Tsirelson's bound for a Bell operator with 4 + 4 observables

Hermitian operators Aᵢ on one system and Bⱼ on another all square to 1. Let E₀ be the least mean of H over all such operators and all states. Does the bound for numbers ±1 still hold?
  (a) H = A₁(B₁ + B₂ + B₃) + A₂(B₁ + B₂ − B₃ + B₄) + A₃(B₁ − B₄) + A₄(B₃ − B₄)
  (b) H = A₁(3B₁ + 3B₂ + 2B₃) + A₂(2B₁ − 2B₂ + B₃ + B₄) + A₃(B₁ − B₄) + A₄(3B₃ − 2B₄)
  (c) H = A₁(3B₁ + B₂ + 2B₃) + A₂(2B₁ − 3B₂ + 3B₃ − 2B₄) + A₃(2B₁ + B₄) + A₄(2B₃ + 3B₄)
  (d) H = A₁(2B₁ + 2B₂ + B₃) + A₂(B₁ − B₂ + 2B₃ + 2B₄) + A₃(2B₁ − B₄) + A₄(2B₃ − 2B₄)

Bounds are rounded outwards (lower ones down, upper ones up). Percentages come from the rounded numbers as printed.

(a) Write H = Σ AᵢCᵢ. With numbers ±1, the best A's give −Σ|Cᵢ|, and B₁ = 1 loses nothing. The signs of the B's give Σ|Cᵢ| = 5 for ++++, 7 for +++−, 7 for ++−+, 5 for ++−−, 1 for +−++, 7 for +−+−, 5 for +−−+, 3 for +−−−. So classically H ≥ −7.

For operators, with braces for anticommutators,
  C₁² = 3 + {B₁, B₂} + {B₁, B₃} + {B₂, B₃}
  C₂² = 4 + {B₁, B₂} − {B₁, B₃} + {B₁, B₄} − {B₂, B₃} + {B₂, B₄} − {B₃, B₄}
  C₃² = 2 − {B₁, B₄}
  C₄² = 2 − {B₃, B₄}
Weights are chosen roughly in proportion to 1/√⟨Cᵢ²⟩ at a numerical minimum of ⟨H⟩. The anticommutators cancel or fit into squares: W = 2C₁² + 2C₂² + 4C₃² + 3C₄² = 28 + 4{B₁, B₂} − 2{B₁, B₄} + 2{B₂, B₄} − 5{B₃, B₄} = 47 − [5(B₃ + B₄)² + (2B₁ − 2B₂ + B₄)²] ≤ 47. As ⟨AᵢCᵢ⟩² ≤ ⟨Cᵢ²⟩, Cauchy–Schwarz gives ⟨H⟩² ≤ (1/2 + 1/2 + 1/4 + 1/3)·47 = 893/12, and E₀ ≥ −8.6266.

In a singlet, spin components along unit vectors a and b have the mean product −a·b, so an Aᵢ along Cᵢ gives minus its length. With Pauli matrices Z and X, take B₁ = Z, B₂ = (12/13)Z + (5/13)X, B₃ = (5/13)Z − (12/13)X, B₄ = −(5/13)Z + (12/13)X. Then
  C₁ = (30/13)Z − (7/13)X, of length √949/13
  C₂ = (15/13)Z + (29/13)X, of length √1066/13
  C₃ = (18/13)Z − (12/13)X, of length 6√13/13
  C₄ = (10/13)Z − (24/13)X, of length 2
and ⟨H⟩ ≤ −8.5452, which breaks the classical bound.

Hence −8.6266 ≤ E₀ ≤ −8.5452, a gap of 5.3% of the trial state's violation of the classical bound (8.5452 − 7 = 1.5452).

(b) The signs of the B's give Σ|Cᵢ| = 11 for ++++, 15 for +++−, 9 for ++−+, 9 for ++−−, 9 for +−++, 13 for +−+−, 11 for +−−+, 7 for +−−−. So classically H ≥ −15.

For operators,
  C₁² = 22 + 9{B₁, B₂} + 6{B₁, B₃} + 6{B₂, B₃}
  C₂² = 10 − 4{B₁, B₂} + 2{B₁, B₃} + 2{B₁, B₄} − 2{B₂, B₃} − 2{B₂, B₄} + {B₃, B₄}
  C₃² = 2 − {B₁, B₄}
  C₄² = 13 − 6{B₃, B₄}
Then W = C₁² + 3C₂² + 4C₃² + 2C₄² = 86 − 3{B₁, B₂} + 12{B₁, B₃} + 2{B₁, B₄} − 6{B₂, B₄} − 9{B₃, B₄} = 132 − [(1/5)(3B₁ + 5B₂ + 6B₄)² + (1/19)(−12B₁ + 19B₃ + 9B₄)² + (1/4845)(8B₁ + 51B₄)² + (31/51)B₁²] ≤ 132. So ⟨H⟩² ≤ (1 + 1/3 + 1/4 + 1/2)·132 = 275, and E₀ ≥ −5√11 ≥ −16.5832.

Take B₁ = Z, B₂ = (3/5)Z + (4/5)X, B₃ = Z, B₄ = −(4/5)Z − (3/5)X. Then
  C₁ = (34/5)Z + (12/5)X, of length 2√13
  C₂ = Z − (11/5)X, of length √146/5
  C₃ = (9/5)Z + (3/5)X, of length 3√10/5
  C₄ = (23/5)Z + (6/5)X, of length √565/5
and ⟨H⟩ ≤ −16.2790, which breaks the classical bound.

Hence −16.5832 ≤ E₀ ≤ −16.2790, a gap of 24% of the trial state's violation of the classical bound (16.279 − 15 = 1.279).

(c) The signs of the B's give Σ|Cᵢ| = 14 for ++++, 12 for +++−, 12 for ++−+, 10 for ++−−, 18 for +−++, 16 for +−+−, 4 for +−−+, 10 for +−−−. So classically H ≥ −18.

For operators,
  C₁² = 14 + 3{B₁, B₂} + 6{B₁, B₃} + 2{B₂, B₃}
  C₂² = 26 − 6{B₁, B₂} + 6{B₁, B₃} − 4{B₁, B₄} − 9{B₂, B₃} + 6{B₂, B₄} − 6{B₃, B₄}
  C₃² = 5 + 2{B₁, B₄}
  C₄² = 13 + 6{B₃, B₄}
Then W = 3C₁² + 2C₂² + 6C₃² + 3C₄² = 163 − 3{B₁, B₂} + 30{B₁, B₃} + 4{B₁, B₄} − 12{B₂, B₃} + 12{B₂, B₄} + 6{B₃, B₄} = 263 − [(1/2)(B₁ + 6B₂ + 4B₃ − 4B₄)² + (−2B₁ + 2B₃ + B₄)² + 28(−B₁ + B₃)² + (1/2)B₁²] ≤ 263. So ⟨H⟩² ≤ (1/3 + 1/2 + 1/6 + 1/3)·263 = 1052/3, and E₀ ≥ −18.7261.

Take B₁ = Z, B₂ = −(1/2)Z − (√3/2)X, B₃ = Z, B₄ = (1/2)Z − (√3/2)X. Then
  C₁ = (9/2)Z − (√3/2)X, of length √21
  C₂ = (11/2)Z + (5√3/2)X, of length 7
  C₃ = (5/2)Z − (√3/2)X, of length √7
  C₄ = (7/2)Z − (3√3/2)X, of length √19
and ⟨H⟩ = −7 − √7 − √19 − √21 ≤ −18.5872, which breaks the classical bound.

Hence −18.7261 ≤ E₀ ≤ −18.5872, a gap of 24% of the trial state's violation of the classical bound (18.5872 − 18 = 0.5872).

(d) The signs of the B's give Σ|Cᵢ| = 10 for ++++, 12 for +++−, 8 for ++−+, 10 for ++−−, 8 for +−++, 10 for +−+−, 8 for +−−+, 6 for +−−−. So classically H ≥ −12.

For operators,
  C₁² = 9 + 4{B₁, B₂} + 2{B₁, B₃} + 2{B₂, B₃}
  C₂² = 10 − {B₁, B₂} + 2{B₁, B₃} + 2{B₁, B₄} − 2{B₂, B₃} − 2{B₂, B₄} + 4{B₃, B₄}
  C₃² = 5 − 2{B₁, B₄}
  C₄² = 8 − 4{B₃, B₄}
Then W = 4C₁² + 6C₂² + 6C₃² + 5C₄² = 166 + 10{B₁, B₂} + 20{B₁, B₃} − 4{B₂, B₃} − 12{B₂, B₄} + 4{B₃, B₄} = 237 − [(4/3)(3B₂ − B₃ + 3B₄)² + (−5B₁ + 2B₂ + 4B₃)² + (2/3)B₃²] ≤ 237. So ⟨H⟩² ≤ (1/4 + 1/6 + 1/6 + 1/5)·237 = 3713/20, and E₀ ≥ −13.6254.

Take B₁ = Z, B₂ = (4/5)Z + (3/5)X, B₃ = (4/5)Z − (3/5)X, B₄ = −(4/5)Z − (3/5)X. Then
  C₁ = (22/5)Z + (3/5)X, of length √493/5
  C₂ = (1/5)Z − 3X, of length √226/5
  C₃ = (14/5)Z + (3/5)X, of length √205/5
  C₄ = (16/5)Z, of length 16/5
and ⟨H⟩ ≤ −13.5109, which breaks the classical bound.

Hence −13.6254 ≤ E₀ ≤ −13.5109, a gap of 7.6% of the trial state's violation of the classical bound (13.5109 − 12 = 1.5109).